Temple's inequality for a quartic potential in four dimensions

(a) A particle in four dimensions has H = −∇² + V with V = r⁴ (ħ²/2m = 1). E₀ is its lowest energy. Enclose E₀ from the mean and variance of H in simple states, with a proved bound on the next level.
(b) E₀ is its lowest energy with angular momentum ℓ = 1. The rest is as in (a).

Bounds are rounded outwards (lower ones down, upper ones up), and energy variances are rounded up. Gaps and percentages come from the rounded numbers as printed.

(a) The ground state has no node, so work among radial states. Here ∇²ψ = ψ″ + 3ψ′/r, with weight r³.

Let E₁ be the next level in this sector. The harmonic potential V₀ = 4r² has levels eₙ = 2(4n + 4). Since
  V − V₀ + 4 = r⁴ − 4r² + 4 = (r² − 2)² ≥ 0
min–max gives E₁ ≥ 16 − 4 = 12.

If E₁ ≥ ρ, then (H − E₀)(H − ρ) ≥ 0, so a state of mean energy η < ρ and variance σ² gives Temple's bounds η − σ²/(ρ − η) ≤ E₀ ≤ η. Take ρ = 12.

For ψ = φ = e^(−r²), (H − 8)ψ = (r⁴ − 4r²)φ. Averaging over the normalized φ², ⟨rⁿ⁺²⟩/⟨rⁿ⟩ = (n + 4)/4, so ⟨r²⟩ = 1, ⟨r⁴⟩ = 3/2, ⟨r⁶⟩ = 3 and ⟨r⁸⟩ = 15/2. Then
  (ψ, (H − 8)ψ) = ⟨r⁴ − 4r²⟩ = 3/2 − 4 = −5/2
  ‖(H − 8)ψ‖² = ⟨r⁸ − 8r⁶ + 16r⁴⟩ = 15/2 − 24 + 24 = 15/2
so η = 8 − 5/2 = 11/2 and σ² = 15/2 − (5/2)² = 5/4. Thus E₀ ≥ 11/2 − (5/4)/(12 − 11/2) = 69/13 > 5.3076.

For ψ = (1 + 3r²/4)φ with φ = e^(−5r²/4), (H − 5)ψ = (3r⁶/4 − 59r⁴/16 + 5r² − 1)φ. Averaging over the normalized φ², ⟨rⁿ⁺²⟩/⟨rⁿ⟩ = (n + 4)/5, so ⟨r²⟩ = 4/5, ⟨r⁴⟩ = 24/25, ⟨r⁶⟩ = 192/125, ⟨r⁸⟩ = 384/125, ⟨r¹⁰⟩ = 4608/625 and ⟨r¹²⟩ = 64512/3125. Then
  ‖ψ‖² = ⟨9r⁴/16 + 3r²/2 + 1⟩ = 27/50 + 6/5 + 1 = 137/50
  (ψ, (H − 5)ψ) = ⟨9r⁸/16 − 129r⁶/64 + r⁴/16 + 17r²/4 − 1⟩ = 216/125 − 387/125 + 3/50 + 17/5 − 1 = 273/250
  ‖(H − 5)ψ‖² = ⟨9r¹²/16 − 177r¹⁰/32 + 5401r⁸/256 − 307r⁶/8 + 259r⁴/8 − 10r² + 1⟩ = 36288/3125 − 25488/625 + 16203/250 − 7368/125 + 777/25 − 8 + 1 = 4871/6250
so η = 5 + (273/250)/(137/50) = 3698/685 and σ² = (4871/6250)/(137/50) − (273/685)² < 0.126. Thus E₀ ≥ 3698/685 − 0.126/(12 − 3698/685) > 5.3794.

For ψ = (1 + 3r²/4 + 3r⁴/8)φ with φ = e^(−3r²/2), (H − 5)ψ = (3r⁸/8 − 21r⁶/8 + 47r⁴/8 − 15r²/4 + 1)φ. Averaging over the normalized φ², ⟨rⁿ⁺²⟩/⟨rⁿ⟩ = (n + 4)/6, so ⟨r²⟩ = 2/3, ⟨r⁴⟩ = 2/3, ⟨r⁶⟩ = 8/9, ⟨r⁸⟩ = 40/27, ⟨r¹⁰⟩ = 80/27, ⟨r¹²⟩ = 560/81, ⟨r¹⁴⟩ = 4480/243 and ⟨r¹⁶⟩ = 4480/81. Then
  ‖ψ‖² = ⟨9r⁸/64 + 9r⁶/16 + 21r⁴/16 + 3r²/2 + 1⟩ = 5/24 + 1/2 + 7/8 + 1 + 1 = 43/12
  (ψ, (H − 5)ψ) = ⟨9r¹²/64 − 45r¹⁰/64 + 39r⁸/64 + 3r⁶/8 + 55r⁴/16 − 3r² + 1⟩ = 35/36 − 25/12 + 65/72 + 1/3 + 55/24 − 2 + 1 = 17/12
  ‖(H − 5)ψ‖² = ⟨9r¹⁶/64 − 63r¹⁴/32 + 723r¹²/64 − 1077r¹⁰/32 + 3517r⁸/64 − 789r⁶/16 + 413r⁴/16 − 15r²/2 + 1⟩ = 70/9 − 980/27 + 8435/108 − 1795/18 + 17585/216 − 263/6 + 413/24 − 5 + 1 = 35/54
so η = 5 + (17/12)/(43/12) = 232/43 and σ² = (35/54)/(43/12) − (17/43)² = 409/16641. Thus E₀ ≥ 232/43 − (409/16641)/(12 − 232/43) = 13781/2556 > 5.3916.

So 5.3916 ≤ E₀ ≤ 5.3954, a gap of 0.070% of the zero-point energy. Numerically (uncertified) E₀ ≈ 5.39423. On the same scale the lower bounds 5.3076, 5.3794 and 5.3916 miss it by 1.6%, 0.27% and 0.049%, and the upper bounds 5.5000, 5.3986 and 5.3954 by 2.0%, 0.081% and 0.022%. By Eckart's inequality the last state has a squared overlap of at least (ρ − η)/(ρ − E₀) ≥ (284/43)/(12 − 5.3916) ≥ 0.99943 with the true one.

(b) Writing ψ = rYf(r), with Y a spherical harmonic, makes f a radial function in 6 dimensions, with ∇²f = f″ + 5f′/r and weight r⁵.

The harmonic potential V₀ = 4r² has levels eₙ = 2(4n + 6). Since
  V − V₀ + 4 = r⁴ − 4r² + 4 = (r² − 2)² ≥ 0
min–max gives E₁ ≥ 20 − 4 = 16.

Take ρ = 16.

For f = φ = e^(−r²), (H − 12)f = (r⁴ − 4r²)φ. Averaging over the normalized φ², ⟨rⁿ⁺²⟩/⟨rⁿ⟩ = (n + 6)/4, so ⟨r²⟩ = 3/2, ⟨r⁴⟩ = 3, ⟨r⁶⟩ = 15/2 and ⟨r⁸⟩ = 45/2. Then
  (f, (H − 12)f) = ⟨r⁴ − 4r²⟩ = 3 − 6 = −3
  ‖(H − 12)f‖² = ⟨r⁸ − 8r⁶ + 16r⁴⟩ = 45/2 − 60 + 48 = 21/2
so η = 12 − 3 = 9 and σ² = 21/2 − 3² = 3/2. Thus E₀ ≥ 9 − (3/2)/(16 − 9) = 123/14 > 8.7857.

For f = (1 + 2r²/3)φ with φ = e^(−4r²/3), (H − 9)f = (2r⁶/3 − 101r⁴/27 + 14r²/3 − 1)φ. Averaging over the normalized φ², ⟨rⁿ⁺²⟩/⟨rⁿ⟩ = 3(n + 6)/16, so ⟨r²⟩ = 9/8, ⟨r⁴⟩ = 27/16, ⟨r⁶⟩ = 405/128, ⟨r⁸⟩ = 3645/512, ⟨r¹⁰⟩ = 76545/4096 and ⟨r¹²⟩ = 229635/4096. Then
  ‖f‖² = ⟨4r⁴/9 + 4r²/3 + 1⟩ = 3/4 + 3/2 + 1 = 13/4
  (f, (H − 9)f) = ⟨4r⁸/9 − 148r⁶/81 − 17r⁴/27 + 4r² − 1⟩ = 405/128 − 185/32 − 17/16 + 9/2 − 1 = −23/128
  ‖(H − 9)f‖² = ⟨4r¹²/9 − 404r¹⁰/81 + 14737r⁸/729 − 2936r⁶/81 + 790r⁴/27 − 28r²/3 + 1⟩ = 25515/1024 − 95445/1024 + 73685/512 − 1835/16 + 395/8 − 21/2 + 1 = 13/16
so η = 9 + (−23/128)/(13/4) = 3721/416 and σ² = (13/16)/(13/4) − (23/416)² < 0.247. Thus E₀ ≥ 3721/416 − 0.247/(16 − 3721/416) > 8.9097.

For f = (1 + 3r²/4 + r⁴/4)φ with φ = e^(−3r²/2), (H − 9)f = (r⁸/4 − 3r⁶/2 + 5r⁴/2 − 5r²/4)φ. Averaging over the normalized φ², ⟨rⁿ⁺²⟩/⟨rⁿ⟩ = (n + 6)/6, so ⟨r²⟩ = 1, ⟨r⁴⟩ = 4/3, ⟨r⁶⟩ = 20/9, ⟨r⁸⟩ = 40/9, ⟨r¹⁰⟩ = 280/27, ⟨r¹²⟩ = 2240/81, ⟨r¹⁴⟩ = 2240/27 and ⟨r¹⁶⟩ = 22400/81. Then
  ‖f‖² = ⟨r⁸/16 + 3r⁶/8 + 17r⁴/16 + 3r²/2 + 1⟩ = 5/18 + 5/6 + 17/12 + 3/2 + 1 = 181/36
  (f, (H − 9)f) = ⟨r¹²/16 − 3r¹⁰/16 − r⁸/4 + r⁶/16 + 25r⁴/16 − 5r²/4⟩ = 140/81 − 35/18 − 10/9 + 5/36 + 25/12 − 5/4 = −115/324
  ‖(H − 9)f‖² = ⟨r¹⁶/16 − 3r¹⁴/4 + 7r¹²/2 − 65r¹⁰/8 + 10r⁸ − 25r⁶/4 + 25r⁴/16⟩ = 1400/81 − 560/9 + 7840/81 − 2275/27 + 400/9 − 125/9 + 25/12 = 25/108
so η = 9 + (−115/324)/(181/36) = 14546/1629 and σ² = (25/108)/(181/36) − (115/1629)² < 0.0411. Thus E₀ ≥ 14546/1629 − 0.0411/(16 − 14546/1629) > 8.9235.

So 8.9235 ≤ E₀ ≤ 8.9295, a gap of 0.067% of the height above the bottom of the well. Numerically (uncertified) E₀ ≈ 8.92808. On the same scale the lower bounds 8.7857, 8.9097 and 8.9235 miss it by 1.6%, 0.21% and 0.051%, and the upper bounds 9.0000, 8.9448 and 8.9295 by 0.81%, 0.19% and 0.016%. By Eckart's inequality the last state has a squared overlap of at least (ρ − η)/(ρ − E₀) ≥ (11518/1629)/(16 − 8.9235) ≥ 0.99916 with the true one.